Bose–Hubbard model on the nbo net at filling 3

Each site of the infinite nbo net (the face and edge centres of a cubic lattice, with square-planar bonds) holds any number of bosons, n = b†b. A site has 4 neighbours.
H = −Σ_⟨ij⟩ K_ij + Σ u_i, with K_ij = b_i†b_j + h.c. and u = 30n(n − 1).
Bound e, the lowest energy per site at mean density ⟨n⟩ = 3.

Bounds and percentage ranges are rounded outwards (lower ends down, upper ends up). Gaps and other percentages come from the printed numbers.

Anderson's bound writes H as a sum of overlapping cluster Hamiltonians h, each at least its lowest level. A chemical potential handles the density: replacing u by v = u − 130n shifts e by −390. Each h conserves N = Σ n, so small N can be diagonalized (levels at or near the minimum are rounded down, to certified floors). For the tail of large N, h is bounded by a sum of one-site floors, since ±K_ij ≤ n_i + n_j.
A bond has h = −K₁₂ + ¼(v₁ + v₂). On |3, 3⟩, |4, 2⟩, |5, 1⟩, |6, 0⟩ (symmetrized) it is [−105, −2√6, 0, 0; −2√6, −90, −√10, 0; 0, −√10, −45, −√6; 0, 0, −√6, 30]. For N = 0…6 the lowest levels are 0, −33.5, −65.262, −84.593, −100.764, −105.741, −106.4716. For whole n the floor is 7.5n² − 41n ≥ 10n − 85.5 on each end, so h ≥ 10N − 171, which is at least −101 from N = 7 on. So e ≥ 390 + 2 × (−106.4716) ≥ 177.056.

For the star of bonds around a site, let h be 0.77u − 114.5n at the centre, plus the mean of 0.23u − 32.9n − 2K over its 4 neighbours. For N = 0…19 the lowest levels are 0, −114.509, −182.833, −205.114, −213.646, −222.027, −230.252, −238.301, −243.573, −248.57, −253.293, −257.706, −259.708, −261.32, −262.558, −263.3686, −262.101, −260.333, −258.101, −255.333. For whole n the floor is 23.1n² − 139.6n ≥ 5n − 225.9 on the centre and 1.725n² − 10.45n ≥ 5n − 34.2 on each of 4 tips, so h ≥ 5N − 362.7, which is at least −262.7 from N = 20 on. The stars add up to H with u replaced by u − 147.4n, so e ≥ 442.2 − 263.3686 ≥ 178.831.

Trial states bound e from above. The best Gutzwiller product of one-site states that was found has n = 3. On-site energy 180 and hopping 0 give e ≤ 180.000. Products of clusters of 2 sites, holding 1/4 of the bonds, give 179.802. Those of 4 sites, holding 3/8 of the bonds, give 179.701. A pair gas starts from n = 3 everywhere, with energy 180. Exciting a bond to (|4, 2⟩ + |2, 4⟩)/√2 costs Δ = 60, with matrix element τ = 2√6. Let ψ be the square root of a distribution that excites disjoint bonds with weight y² each, y = 0.078. As ψ ≥ 0 and no off-diagonal element of H is positive, other hops can be dropped, and a bond that is excited with probability w adds at most w(Δ − 2τ/y). The monomer–dimer recursion gives w ≥ 0.00583727. With 2 bonds per site that adds at most −0.76602, so e ≤ 179.234.

In the table, a cluster's bonds first have equal weights within a class, each with its share of its ends. Then each u, n and bond gets its own weight. The chemical potential is optimized for every entry. Sectors up to the listed N are certified one by one, on symmetric states, which hold the lowest level by Perron–Frobenius. Gaps from the reweighted bounds to 179.234 are relative to T = 1.47, the size of the retained hopping energy in the pair gas.
clusters | sites | N ≤ | states in the largest sector | e ≥ (equal) | e ≥ (reweighted) | gap | seconds
bonds | 2 | 24 | 13 | 177.056 | 177.056 | 148% | 0.04
stars | 5 | 19 | 609 | 178.624 | 178.831 | 27% | 0.6
hexagons | 6 | 23 | 8372 | 178.400 | 178.400 | 57% | 2

Once averaged over the lattice's symmetries, a state has the same ⟨n⟩, ⟨u⟩ and ⟨K⟩ throughout each class, and reweighting exploits that. The optimum of the equally weighted stars has these uncertified averages:
part | averages | its best share of the class's u or K
α: 1 site of degree 4 | ⟨n⟩ = 3.00, ⟨u⟩ = 182.22 | 0.77
β: 4 sites of degree 1 | ⟨n⟩ = 3.00, ⟨u⟩ = 180.89 | 0.23
4 bonds α–β | ⟨K⟩ = 1.46 | 1.00
After reweighting, ⟨u⟩ = 181.60 on sites and ⟨K⟩ = 1.38 on bonds. Leaving the weights of n or of u unoptimized gives 178.656 or 178.624. With all weights free, also making equivalent sites agree on every P(n) up to n = 6 adds nothing visible. At the reweighted optimum (178.831) the 5-site cluster has N = 15. Thus 178.831 ≤ e ≤ 179.234, and the Gutzwiller bound is too high by 52% to 80% of T.

With the hopping scaled by s, using reweighted stars:
s | e ≥ | Gutzwiller e ≤ | its largest |⟨b⟩|
1/4 | 179.945 | 180.000 | 0
1/2 | 179.759 | 180.000 | 0
3/4 | 179.402 | 180.000 | 0
5/4 | 178.011 | 179.809 | 0.72
3/2 | 176.928 | 179.034 | 1.00
2 | 174.060 | 176.479 | 1.23
As e is concave in s, the true hopping energy at s = 1 is at least (176.928 − 179.234)/0.5 = −4.612 and at most (179.234 − 179.759)/0.5 = −1.05.